Weighted cluster bounds for the Hubbard model of poly(thieno[3,2-b]thiophene-2,5-diyl oxide)

An infinite chain of C6H2OS2 units is modelled by one π orbital on each of the sites A, B, D, E, G, L (carbon); C, F (sulfur); M (two-coordinate oxygen). Each cell's bonds, with the far end's cell offset in brackets, are of six types:
  α: A–B, G–L, with t = 2.6
  β: D–E, with t = 2.6
  γ: B–D, E–G, with t = 2.2
  δ: L–M, M–A(1), with t = 1.8
  ζ: A–C, F–L, with t = 1.7
  θ: C–E, D–F, with t = 1.7
Coordination numbers are 3 for A, D, E and L, and 2 for B, C, F, G and M.

  H = −Σ_bonds t T_ij + Σ_sites [(U/2) q_i² + ε q_i],

with T_ij = Σ_σ (c†_iσ c_jσ + h.c.) and q_i = n_i − Z_i. Here U = 5; ε = 0, Z = 1 on A, B, D, E, G and L; ε = 0, Z = 2 on C and F; ε = −2, Z = 2 on M. Energies are in eV. There are n = 11/9 electrons per site, or 11 per cell (the neutral chain has 12 per cell, so it is doped), and e is the ground-state energy per site. How well do clusters of 2 to 7 sites, and stars, bound e from below?

Bounds are rounded outwards (lower ones down, upper ones up), and levels are rounded down unless marked “about”. Unless stated otherwise, gaps and percentages come from the printed numbers.

Single bonds. Sharing each site's terms equally among its bonds writes H − μ Σ q_i, with μ = 2, as a sum of two-site operators h.
  α, 2 per cell (1 = A, 2 = B): h = −2.6 T_12 + (5/6) q_1² + 1.25 q_2² − (2/3) q_1 − q_2. Its lowest level, with two electrons, is −4.2687.
  β, 1 per cell (1 = D, 2 = E): h = −2.6 T_12 + (5/6)(q_1² + q_2²) − (2/3)(q_1 + q_2). Its lowest level, with two electrons, is −4.4331.
  γ, 2 per cell (1 = B, 2 = D): h = −2.2 T_12 + 1.25 q_1² + (5/6) q_2² − q_1 − (2/3) q_2. Its lowest level, with two electrons, is −3.4877.
  δ, 2 per cell (1 = L, 2 = M): h = −1.8 T_12 + (5/6) q_1² + 1.25 q_2² − (2/3) q_1 − 2 q_2. Its lowest level, with three electrons, is −0.7733.
  ζ, 2 per cell (1 = A, 2 = C): h = −1.7 T_12 + (5/6) q_1² + 1.25 q_2² − (2/3) q_1 − q_2. Its lowest level, with two electrons, is −0.8881.
  θ, 2 per cell (1 = C, 2 = E): h = −1.7 T_12 + 1.25 q_1² + (5/6) q_2² − q_1 − (2/3) q_2. Its lowest level, with two electrons, is −0.8881.
A cell has ⟨Σ q_i⟩ = −1, so e ≥ [2 × (−4.2687) − 4.4331 + 2 × (−3.4877) + 2 × (−0.7733) + 2 × (−0.8881) + 2 × (−0.8881) − 2]/9 ≥ −3.0050.

Stars. Give each site its own terms, with μ = −0.5, and half of each of its bonds. Its neighbours then enter through a single orbital 2, with hopping ½√(Σt²).
  A and L: Σt² = 2.6² + 1.8² + 1.7², so h = −√3.2225 T_12 + 2.5 q_1² + 0.5 q_1, with lowest level −2.5683 at N = 2.
  B and G: Σt² = 2.6² + 2.2², so h = −√2.9 T_12 + 2.5 q_1² + 0.5 q_1, with lowest level −2.3949 at N = 2.
  C and F: Σt² = 2 × 1.7², so h = −√1.445 T_12 + 2.5 q_1² + 0.5 q_1, with lowest level −1.0473 at N = 2.
  D and E: Σt² = 2.6² + 2.2² + 1.7², so h = −√3.6225 T_12 + 2.5 q_1² + 0.5 q_1, with lowest level −2.7730 at N = 2.
  M: Σt² = 2 × 1.8², so h = −√1.62 T_12 + 2.5 q_1² − 1.5 q_1, with lowest level −0.7223 at N = 2.
So e ≥ [2 × (−2.5683) + 2 × (−2.3949) + 2 × (−1.0473) + 2 × (−2.7730) − 0.7223 + 0.5]/9 ≥ −1.9766.

Upper bounds come from trial states. Uncorrelated sites, filled at random so as to minimize just the on-site terms, have energy 5/18. A Hartree–Fock state (local spins up to 0.14, a net spin of 0.06 per site) gives e ≤ −1.4323. Matrix-product states of bond dimension 16, 40 and 100 give e ≤ −1.5234, −1.5402 and −1.5443. A gap is the distance from a lower bound to −1.5443, relative to the energy 5/18 + 1.5443 ≈ 1.8221 gained over the uncorrelated sites.

Anderson's clusters. Averaging a ground state over the lattice's symmetries keeps its energy and gives equivalent terms equal means. The equivalent sites are A ~ L, B ~ G, C ~ F and D ~ E. So if a cluster operator h has the same total coefficient, for each type of term, as one cell of H − μ Σ q_i, then 9e + μ = ⟨h⟩, which is at least the lowest level λ of h over all sectors of particle number and Sᶻ. Each bound has its own best μ, and a cluster's means refer to a mixture of the lowest states of h with the right density. Several clusters (I, II, …) may share h, and then their λ add. In equal sharing, each of them counts once for every symmetric copy that it has per cell. The table gives the lower bound on e when each total is shared equally, and when the shares are optimized. Sites are named by position, so B1 is site B of cell 1.
row | sites | shape | bonds | largest sector | equal weights | optimized | gap | seconds
(a) | B0 D0 E0; G0 L0 M0; A0 C0 E0 | path; path; path | 1β 1γ; 1α 1δ; 1ζ 1θ | 9 | −2.3718 | −2.3043 | 42% | 0.1
(b) | A0 B0 D0; A0 C0 E0; L0 M0 A1; B0 D0 E0 | path; path; path; path | 1α 1γ; 1ζ 1θ; 2δ; 1β 1γ | 9 | −2.2414 | −2.1214 | 32% | 0.3
(c) | B0 D0 E0 F0; F0 G0 L0 M0; A0 B0 D0 E0 | star; star; path | 1β 1γ 1θ; 1α 1δ 1ζ; 1α 1β 1γ | 36 | −2.0653 | −1.9021 | 20% | 0.6
(d) | F0 G0 L0 M0; B0 D0 E0 F0; E0 G0 L0 M0 | star; star; path | 1α 1δ 1ζ; 1β 1γ 1θ; 1α 1γ 1δ | 36 | −1.9806 | −1.8966 | 19% | 0.4
(e) | A0 B0 C0 D0 E0; F0 G0 L0 M0 A1; A0 B0 D0 E0 F0 | 5-ring; tree; tree | 1α 1β 1γ 1ζ 1θ; 1α 2δ 1ζ; 1α 1β 1γ 1θ | 100 | −1.9123 | −1.7968 | 14% | 1
(f) | D0 E0 F0 G0 L0 M0; C0 E0 G0 L0 M0 A1 | 5-ring, one dangling site; path | 1α 1β 1γ 1δ 1ζ 1θ; 1α 1γ 2δ 1θ | 400 | −1.9326 | −1.7399 | 11% | 2
(g) | B0 D0 E0 F0 G0 L0 M0; D0 E0 F0 G0 L0 M0 A1 | 5-ring, two dangling sites; 5-ring, two dangling sites | 1α 1β 2γ 1δ 1ζ 1θ; 1α 1β 1γ 2δ 1ζ 1θ | 1225 | −1.8080 | −1.7001 | 8.6% | 4
With equal weights (f) loses to some smaller cluster. Optimized, (e) with 5 sites beats every equal-weight row.

Number the sites as listed, from 1. Row (a) has bonds β 23, γ 12 in I, α 12, δ 23 in II and ζ 12, θ 23 in III. In its certificate, at μ = −0.4, h is the sum over rows of the coefficient times the average of the operators.
operators | equal share | mean at equal shares (uncertified) | optimized coefficient, rounded
q_i² on A and L, total 5:
  II: q_2² | 1/2 | 0.40 | 3.75
  III: q_1² | 1/2 | 0.28 | 1.25
q_i² on B and G, total 5:
  I: q_1² | 1/2 | 0.36 | 2.1
  II: q_1² | 1/2 | 0.40 | 2.9
q_i² on D and E, total 5:
  I: q_2² | 1/3 | 0.41 | 3.97
  I: q_3² | 1/3 | 0.16 | −0.2
  III: q_3² | 1/3 | 0.38 | 1.23
q_i on A and L, total 0.8:
  II: q_2 | 1/2 | −0.01 | 1.14
  III: q_1 | 1/2 | −0.06 | −0.34
q_i on B and G, total 0.8:
  I: q_1 | 1/2 | 0.004 | −0.71
  II: q_1 | 1/2 | 0.12 | 1.51
q_i on D and E, total 0.8:
  I: q_2 | 1/3 | −0.002 | 0.73
  I: q_3 | 1/3 | −0.001 | 0.13
  III: q_3 | 1/3 | −0.14 | −0.06
The terms that leave no choice add −2.6 T_23 − 4.4 T_12 on I; −5.2 T_12 − 3.6 T_23 + 2.5 q_3² − 1.6 q_3 on II; −3.4 T_12 − 3.4 T_23 + 5 q_2² + 0.8 q_2 on III.
With 0, 1, 2, … electrons the lowest levels are about 5.72, −2.16, −7.728, −7.732, −7.732, −2.29, 6.02 on I; 17.20, 5.92, −3.19, −6.78, −8.688, −1.04, 9.30 on II; 21.28, 5.47, −3.55, −4.720, −4.720, −1.82, 2.08 on III. The proved minima give e ≥ [−7.7321 − 8.6878 − 4.7197 + 0.4]/9 = −2.3044. A separate certificate, not shown, has less rounded coefficients, and its own minima over all particle numbers give −2.3043. Equal weights let ⟨q_2²⟩ in I exceed ⟨q_3²⟩ in I by 0.25, and the optimum brings both to about 0.38.

Reweighting (a) gains 0.0675, or 8.2% of its gap at equal weights. By the unrounded bounds of separate runs, reweighting only q_i² gives 77% of that gain and only q_i gives 23%.

The gap 0.7600 of (a) splits among the terms of H by the difference of their uncertified means:
term | coefficient per site | mean in the bound | in the best trial state | part of the gap
T_ij on α bonds | −26/45 | 1.8280 | 1.2689 | 0.3230
T_ij on β bonds | −13/45 | 0.9949 | 1.0943 | −0.0287
T_ij on γ bonds | −22/45 | 1.6447 | 1.1299 | 0.2517
T_ij on δ bonds | −0.4 | 0.5902 | 0.6767 | −0.0346
T_ij on ζ bonds | −17/45 | 1.1456 | 0.7900 | 0.1343
T_ij on θ bonds | −17/45 | 1.2009 | 0.6362 | 0.2133
q_i² on C and F | 5/9 | 0.5416 | 0.2388 | −0.1682
q_i² on M | 5/18 | 0.0909 | 0.2204 | 0.0360
q_i on M | −2/9 | −0.0888 | −0.2090 | 0.0267
Three smaller terms, not listed, make up 0.0064. These approximate parts add up to 0.7599.

Result: −1.7001 ≤ e ≤ −1.5443 eV, a gap of 8.6%. The lower bound comes from row (g), by a separate certificate that is not shown. The best mean-field energy found, −1.4323, is too high by 0.1120 to 0.2678.